Certifying the spin gap of a C₁₂H₁₂ dianion with one hexagon in the extended Hubbard model

The neutral parent is C₁₂H₁₂, with the SMILES C=CC(C=C)=Cc1ccccc1. Its 12 carbons, numbered in that order, have one π orbital each, and the 12 bonds are 1–2–3–4–5, 6–7–…–12, 3–6 and 7–12. The Hamiltonian is H = −Σ tᵢⱼhᵢⱼ + U Σ nᵢ↑nᵢ↓ + V Σ (nᵢ − 1)(nⱼ − 1), where hᵢⱼ = Σσ (c†ᵢσ cⱼσ + h.c.) hops along a bond. The hopping tᵢⱼ is 1.1 on 1–2, 3–6 and 4–5, 0.9 on 2–3, 3–4 and 6–7, and 1 on the other bonds, with U = 3 and V = 1 on the bonds.

For 14 π electrons in this finite lattice model, E(S) is the lowest energy with total spin S. Which spin lies lowest, and by how much?

Bounds are rounded outwards (lower ones down, upper ones up). Gaps and ratios come from the rounded numbers.

The Hückel levels are ±2.1715, ±1.8571, ±1.1979, ±1.1000, ±1 and ±0.5010, so 14 free electrons close a shell below a gap of 0.4990. Atom by atom, the frontier orbitals are (0.39, −0.18, −0.38, −0.18, 0.39, 0.46, 0.20, −0.26, −0.07, 0.30, −0.07, −0.26) at 0.5010 and (0, 0, 0, 0, 0, 0, 0, 0.50, −0.50, 0, 0.50, −0.50) at 1. The table has the first four of the six possible spins.

S | multiplets | free electrons | E(S) ≤ (Lanczos vector)
0 | 169,884 | −14.65 | −5.316
1 | 283,140 | −14.15 | −5.043
2 | 141,570 | −12.55 | −3.816
3 | 30,030 | −10.36 | −2.161

The trial states suggest Δ = E(1) − E(0) ≈ 0.273, but a positive lower bound on Δ needs a lower bound on E(1) above −5.316. We minimize ⟨H⟩ over moments for which ⟨A†B⟩ is a positive semidefinite matrix, and verify the dual solution in interval arithmetic. The sector enters as ⟨A†Z⟩ = 0 for Z = Σnᵢ − 14 and the total Sᶻ − S and S⁺, which annihilate a multiplet's top state. Moments are averaged over the four permutations of the atoms that preserve H. Rung 0 draws A and B from 1, cᵢσ, nᵢ, nᵢ↑nᵢ↓, cᵢ↑cᵢ↓ and the spins Sᵢ, and each later rung adds a family, all together with adjoints, spin-rotated images and i ↔ j.

rung | added | moments | seconds | E(0) ≥ | E(1) ≥ | Δ ≥ | Δ ≤
0 | – | 250 and 454 | 0.6 | −9.857 | −9.428 | −4.112 | 4.814
1 | nᵢ↓cᵢ↑ on the 12 atoms | 348 and 650 | 1.1 | −8.438 | −8.065 | −2.749 | 3.395
2 | c†ᵢσ cⱼσ′ and cᵢσ cⱼσ′ on the 12 bonds | 709 and 1606 | 7.3 | −6.404 | −5.896 | −0.580 | 1.361
3 | Sᶻᵢcⱼ↑ + S⁻ᵢcⱼ↓ on the 12 bonds | 1002 and 2192 | 13 | −6.154 | −5.742 | −0.426 | 1.111
4 | nᵢcⱼ↑ on the 12 bonds | 1461 and 3125 | 28 | −5.846 | −5.491 | −0.175 | 0.803
5 | c†ⱼ↓cᵢ↑cᵢ↓ on the 12 bonds | 2080 and 4363 | 59 | −5.736 | −5.394 | −0.078 | 0.693

No rung proves Δ > 0: the last leaves 0.351 between the bounds on E(1), which is 1.3 times the expected gap. The differences of each rung's two lower bounds, 0.373, 0.508, 0.412, 0.355 and 0.342 from rung 1 on, are only estimates. At rung 3, a rotation-invariant mixture with only ⟨S²⟩ ≥ 2 has 1002 moments and gives E(1) ≥ −6.153, a loss of 0.411. Keeping Sᶻ = 1 but dropping the condition on S⁺ gives −5.743, a loss of 0.001.

Some uncertified moments at rung 5, beside the symmetry-averaged trial states', are:

moment | S = 0, optimum | S = 0, trial | S = 1, optimum | S = 1, trial
⟨Sᶻ₁⟩ | 0.000 | 0.000 | 0.111 | 0.094
⟨Sᶻ₂⟩ | 0.000 | 0.000 | 0.019 | −0.008
⟨Sᶻ₃⟩ | 0.000 | 0.000 | 0.052 | 0.058
⟨Sᶻ₆⟩ | 0.000 | 0.000 | 0.157 | 0.179
⟨Sᶻ₇⟩ | 0.000 | 0.000 | 0.027 | −0.043
⟨Sᶻ₈⟩ | 0.000 | 0.000 | 0.126 | 0.182
⟨Sᶻ₉⟩ | 0.000 | 0.000 | 0.102 | 0.139
⟨Sᶻ₁₀⟩ | 0.000 | 0.000 | 0.048 | −0.008
⟨h₁₂⟩ | 1.501 | 1.510 | 1.485 | 1.586
⟨h₂₃⟩ | 0.932 | 0.961 | 0.883 | 0.849
⟨h₃₆⟩ | 1.016 | 0.902 | 1.109 | 1.132
⟨h₆₇⟩ | 1.052 | 1.246 | 0.858 | 0.864
⟨h₇₈⟩ | 0.958 | 0.832 | 1.046 | 1.121
⟨h₈₉⟩ | 1.227 | 1.414 | 1.004 | 0.810
⟨h₉,₁₀⟩ | 1.126 | 1.087 | 1.153 | 1.246
electrons per orbital at 0.5010 | 1.484 | 1.827 | 1.084 | 1.003
electrons per orbital at 1.0000 | 0.363 | 0.087 | 0.721 | 0.999
electrons per orbital at 1.1000 | 0.097 | 0.101 | 0.178 | 0.085
electrons per orbital at 1.1979 | 0.246 | 0.153 | 0.313 | 0.092

For other values of V the first rungs give these lower bounds on Δ.

V | E(0) ≤ | E(1) ≤ | difference | rung 1 | rung 2 | rung 3
0 | −3.972 | −3.736 | 0.236 | −0.827 | −0.477 | −0.146
0.375 | −4.391 | −4.143 | 0.248 | −1.482 | −0.507 | −0.247
0.75 | −4.905 | −4.643 | 0.262 | −2.210 | −0.553 | −0.356
1.5 | −6.386 | −6.062 | 0.324 | −4.025 | −0.661 | −0.616
3 | −15.476 | −15.458 | 0.018 | −5.827 | −0.515 | −0.514